Counting the bound states of the well r e^(−r) − r e^(−3r)

In the continuum in three dimensions, H = −∇² + V(r) (ħ = 1, mass ½), with V(r) = −60(r e^(−r) − r e^(−3r)). For E = 0, −5 and −11, limit the number N(ℓ) of levels below E with angular momentum ℓ, and the total Σ(2ℓ + 1)N(ℓ).

Limits and their constants are rounded outwards to the digits shown (lower ones down, upper ones up), before being turned into whole counts. The tables' limits and the percentages come from the printed numbers.

In t = ln r, N(ℓ) counts the levels of −d²/dt² − q below −λ², where λ = ℓ + ½ and q = r²(E − V). At E = 0, q = 60r³(1 − e^(−2r))e^(−r), which peaks at r ≈ 3.0. As q ≤ 80.46 ≤ 9.5², only ℓ ≤ 8 can count (Hardy). Each nodal interval needs its own share of ∫q₊^p dt, where q₊ = max(q, 0) (Bargmann for p = 1, otherwise Glaser–Martin–Grosse–Thirring):
∫q₊ dt = 1040/9 ≈ 115.56, times 1/2, gives N ≤ 57.78/λ
∫q₊² dt = 2828875/432 ≈ 6548.3, times 3/16, gives N ≤ 1228/λ³
∫q₊⁴ dt ≈ 2.9927×10⁷, times 945/8192, gives N ≤ 3453000/λ⁷
Solvable wells in t, with y ∝ r^b, give both limits. Pöschl and Teller's c + Ay/(1 + y)² has ⌈(√(A + b²/4) − 2√(λ² − c))/b − ½⌉ levels. A negative count means none. Interval arithmetic proves:
(a) Aimed at ℓ = 6, y = (r/2.9)^(3/2) allows q ≥ −112.27 + 760y/(1 + y)², so N ≥ ⌈17.885 − 4√(λ² + 112.27)/3⌉.
(b) Aimed at ℓ = 0, y = (r/2.6)^(5/2) allows q ≥ −7.53 + 312y/(1 + y)², so N ≥ ⌈6.583 − 4√(λ² + 7.53)/5⌉.
(c) Aimed at ℓ = 6, y = (r/2.9)³ allows q ≤ 11.55 + 296y/(1 + y)², so N ≤ ⌈5.257 − 2√(λ² − 11.55)/3⌉ for λ² > 11.55.
(d) Aimed at ℓ = 0, y = (r/2.9)^(5/2) allows q ≤ 336y/(1 + y)², so N ≤ ⌈6.850 − 4λ/5⌉.
The table has the three integral limits that depend on λ, which are to be rounded down, and the lettered ones, which are to be rounded up. Then come the range that all the limits prove, and the true N from a validated node count.
ℓ | p=1 | p=2 | p=4 | (a) | (b) | (c) | (d) | proved | N
0 | 115.6 | 9830 | 442000000 | 3.74 | 4.35 | none | 6.45 | 5–7 | 6
1 | 38.6 | 364 | 203000 | 3.61 | 4.08 | none | 5.65 | 5–6 | 5
2 | 23.2 | 78.6 | 5660 | 3.36 | 3.61 | none | 4.85 | 4–5 | 5
3 | 16.6 | 28.7 | 537 | 3.006 | 3.02 | 4.70 | 4.05 | 4–5 | 4
4 | 12.9 | 13.5 | 92.5 | 2.53 | 2.36 | 3.30 | 3.25 | 3–4 | 3
5 | 10.6 | 7.39 | 22.7 | 1.96 | 1.66 | 2.38 | 2.45 | 2–3 | 3
6 | 8.89 | 4.48 | 7.05 | 1.31 | 0.93 | 1.57 | 1.65 | 2 | 2
7 | 7.71 | 2.92 | 2.59 | 0.57 | 0.19 | 0.80 | 0.85 | 1 | 1
8 | 6.80 | 1.9996 | 1.08 | −0.23 | −0.57 | 0.07 | 0.05 | 0–1 | 0
The total, 175, is bracketed by 5 + 15 + 20 + 28 + 27 + 22 + 26 + 15 = 158 and 7 + 18 + 25 + 35 + 36 + 33 + 26 + 15 + 17 = 212. For ℓ ≤ 8, Bargmann alone allows 985, and all the integrals 740. Numerically, as λ rises from ½, N drops at λ ≈ 0.986, 2.754, 4.302, 5.728, 7.073 and 8.360. These have Σλ ≈ 29.203 and Σλ³ ≈ 1227.5, which are 51% and 99.96% of their Lieb–Thirring limits, 57.78 and 1228.

At E = −5, q = −5r² + 60r³e^(−r) − 60r³e^(−3r), which peaks at r ≈ 2.3 and vanishes at 0.264 and 3.83. As q ≤ 46.01 ≤ 7.5², only ℓ ≤ 6 can count. The integrals are about 47.274, 1570.5 and 2381000, so N ≤ 23.64/λ, 294.5/λ³ and 274700/λ⁷.
Morse's c + A(2y − y²) has ⌈(√A − √(λ² − c))/|b| − ½⌉ levels.
(a) Aimed at ℓ = 4, y = r/2.3 allows q ≥ −65.03 + 110(2y − y²), so N ≥ ⌈9.988 − √(λ² + 65.03)⌉.
(b) Aimed at ℓ = 0, y = (r/2.4)^(3/2) allows q ≥ −12.02 + 56(2y − y²), so N ≥ ⌈4.488 − 2√(λ² + 12.02)/3⌉.
(c) Aimed at ℓ = 4, y = (r/2.2)⁴ allows q ≤ 9.71 + 156y/(1 + y)², so N ≤ ⌈2.663 − √(λ² − 9.71)/2⌉ for λ² > 9.71.
(d) Aimed at ℓ = 0, y = (r/2.2)³ allows q ≤ 188y/(1 + y)², so N ≤ ⌈4.098 − 2λ/3⌉.
ℓ | p=1 | p=2 | p=4 | (a) | (b) | (c) | (d) | proved | N
0 | 47.3 | 2360 | 35200000 | 1.90 | 2.15 | none | 3.77 | 3–4 | 3
1 | 15.8 | 87.3 | 16100 | 1.78 | 1.96 | none | 3.10 | 2–4 | 3
2 | 9.46 | 18.9 | 451 | 1.54 | 1.63 | none | 2.44 | 2–3 | 2
3 | 6.76 | 6.87 | 42.7 | 1.19 | 1.20 | 1.87 | 1.77 | 2 | 2
4 | 5.26 | 3.24 | 7.36 | 0.75 | 0.70 | 1.04 | 1.10 | 1–2 | 1
5 | 4.30 | 1.78 | 1.81 | 0.22 | 0.15 | 0.40 | 0.44 | 1 | 1
6 | 3.64 | 1.08 | 0.57 | −0.37 | −0.43 | −0.18 | −0.23 | 0 | 0
The total, 56, is bracketed by 3 + 6 + 10 + 14 + 9 + 11 = 53 and 4 + 12 + 15 + 14 + 18 + 11 = 74.

At E = −11, q = −11r² + 60r³e^(−r) − 60r³e^(−3r), which peaks at r ≈ 1.8 and vanishes at 0.480 and 2.68. As q ≤ 20.64 ≤ 5.5², only ℓ ≤ 4 can count. The integrals are about 16.788, 253.31 and 77428, so N ≤ 8.394/λ, 47.50/λ³ and 8932/λ⁷.
(a) Aimed at ℓ = 0, y = (r/1.9)² allows q ≥ −3.26 + 22(2y − y²), so N ≥ ⌈1.845 − √(λ² + 3.26)/2⌉.
(b) Aimed at ℓ = 3, y = (r/1.8)⁴ allows q ≤ 2.68 + 72y/(1 + y)², so N ≤ ⌈1.680 − √(λ² − 2.68)/2⌉ for λ² > 2.68.
(c) Aimed at ℓ = 0, y = (r/1.7)⁴ allows q ≤ 0.07 + 88y/(1 + y)², so N ≤ ⌈1.898 − √(λ² − 0.07)/2⌉.
ℓ | p=1 | p=2 | p=4 | (a) | (b) | (c) | proved | N
0 | 16.8 | 380 | 1150000 | 0.90 | none | 1.69 | 1–2 | 2
1 | 5.60 | 14.1 | 523 | 0.67 | none | 1.16 | 1–2 | 1
2 | 3.36 | 3.04 | 14.7 | 0.30 | 0.74 | 0.66 | 1 | 1
3 | 2.40 | 1.11 | 1.39 | −0.13 | 0.14 | 0.16 | 0–1 | 0
4 | 1.87 | 0.53 | 0.24 | −0.58 | −0.41 | −0.34 | 0 | 0
The total, 10, is bracketed by 1 + 3 + 5 = 9 and 2 + 6 + 5 + 7 = 20.